Is there a gap in a four-state chain with the moves 03 ↔ 30, 11 ↔ 12, 21 ↔ 22 and 23 ↔ 32?

Each site of an infinite chain has the states |0⟩, |1⟩, |2⟩, |3⟩, and H = Σhᵢ, where hᵢ acts on 2 consecutive sites as P₁ + P₂ + P₃ + P₄ + P₅, with orthogonal projectors on
P₁: |03⟩ − 3|30⟩
P₂: 3|11⟩ − 2|12⟩
P₃: 2|21⟩ − |22⟩
P₄: |23⟩ − |32⟩
P₅: |10⟩
Bound Δ, the infimum of the positive spectrum over all finite defects and domain walls between zero-energy states.

All bounds are rounded outwards (lower ones down, upper ones up).

The moves conserve the counts N(1) + N(2) and N(3). Up to period 3, the repeating patterns on which no term acts are 0, 3, 02, 13, 002 and 133.

On 3 sites, h₁+h₂ splits the strings on which it acts into connected classes. Those with the lowest nonzero levels are:
110 120: [[22,−6], [−6,4]]/13, characteristic polynomial 13x² − 26x + 4, eigenvalues (13 − 3√13)/13, (13 + 3√13)/13
111 112 121 122: [[90,−30,−30,0], [−30,65,0,−30], [−30,0,72,−26], [0,−30,−26,33]]/65, characteristic polynomial 10985x⁴ − 43940x³ + 54925x² − 21970x + 36, eigenvalues 0.00165, 0.943, 1.06, 2.00
203 230 320: [[1,−3,0], [−3,14,−5], [0,−5,5]]/10, characteristic polynomial x(20x² − 40x + 11), eigenvalues 0, (10 − 3√5)/10, (10 + 3√5)/10
210 220: [[9,−2], [−2,1]]/5, characteristic polynomial 5x² − 10x + 1, eigenvalues (5 − 2√5)/5, (5 + 2√5)/5
211 212 221 222: [[97,−30,−26,0], [−30,72,0,−26], [−26,0,65,−26], [0,−26,−26,26]]/65, characteristic polynomial 1625x⁴ − 6500x³ + 8125x² − 3250x + 4, eigenvalues 0.00123, 0.950, 1.05, 2.00
213 223 231 232 321 322: [[8,−4,0,0,0,0], [−4,7,0,−5,0,0], [0,0,5,0,−5,0], [0,−5,0,10,0,−5], [0,0,−5,0,13,−4], [0,0,0,−5,−4,7]]/10, characteristic polynomial x(2x − 1)(x − 1)(2x − 3)(5x² − 10x + 2), eigenvalues 0, (5 − √15)/5, 1/2, 1, 3/2, …
233 323 332: [[1,−1,0], [−1,2,−1], [0,−1,1]]/2, eigenvalues 0, 1/2, 3/2

Lower bounds. Let εₘ be the least nonzero level of m consecutive terms with open ends. Terms more than 1 apart commute, so their products are ≥ 0, and ‖h‖ ≤ 1. Squaring the block and adding its translates, as Knabe did, then gives Δ ≥ (mεₘ − 1)/(m − 1), which no length below makes positive. A semidefinite program also looks for a γ for which H² − γH splits into positive m-term pieces and positive distant products, so Δ ≥ γ.
m | largest matrix | εₘ ≥ | in the class of | unknowns in the program | γ | seconds
2 | 6 | 0.00123 | 211 | 5 | fails (≈ −1.0) | 0.04
3 | 16 | 0.000645 | 1113 | 71 | fails (≈ −0.11) | 0.2
4 | 40 | 0.000345 | 11133 | – | not run | 0.1
5 | 120 | 0.000215 | 111333 | – | not run | 0.5

Upper bounds. H maps a finite defect in such patterns only to other shapes and positions of it, and any positive level among these is at least Δ (z is the Bloch phase per step, tried at ±1). A search of hundreds of defects for low levels gave these examples:
- …000 3 000… only hops, in steps of 1. On it 10H = 10 − 3z − 3z⁻¹. At z = 1 this is 2/5.
- …000 11 000… and …000 12 000… form a closed class, which stays in place. On it 13H = [[22,−6], [−6,4]]. Here the lowest level is (13 − 3√13)/13 ≤ 0.1680.
- …333 2 333… only hops, in steps of 1. On it 2H = 2 − z − z⁻¹. Its rank is 0 at z = 1 but 1 at z = −1. So a band rises continuously from zero, as about 0.50 times the squared change in wave number.

Hence Δ = 0, and no block of any length could give a positive bound.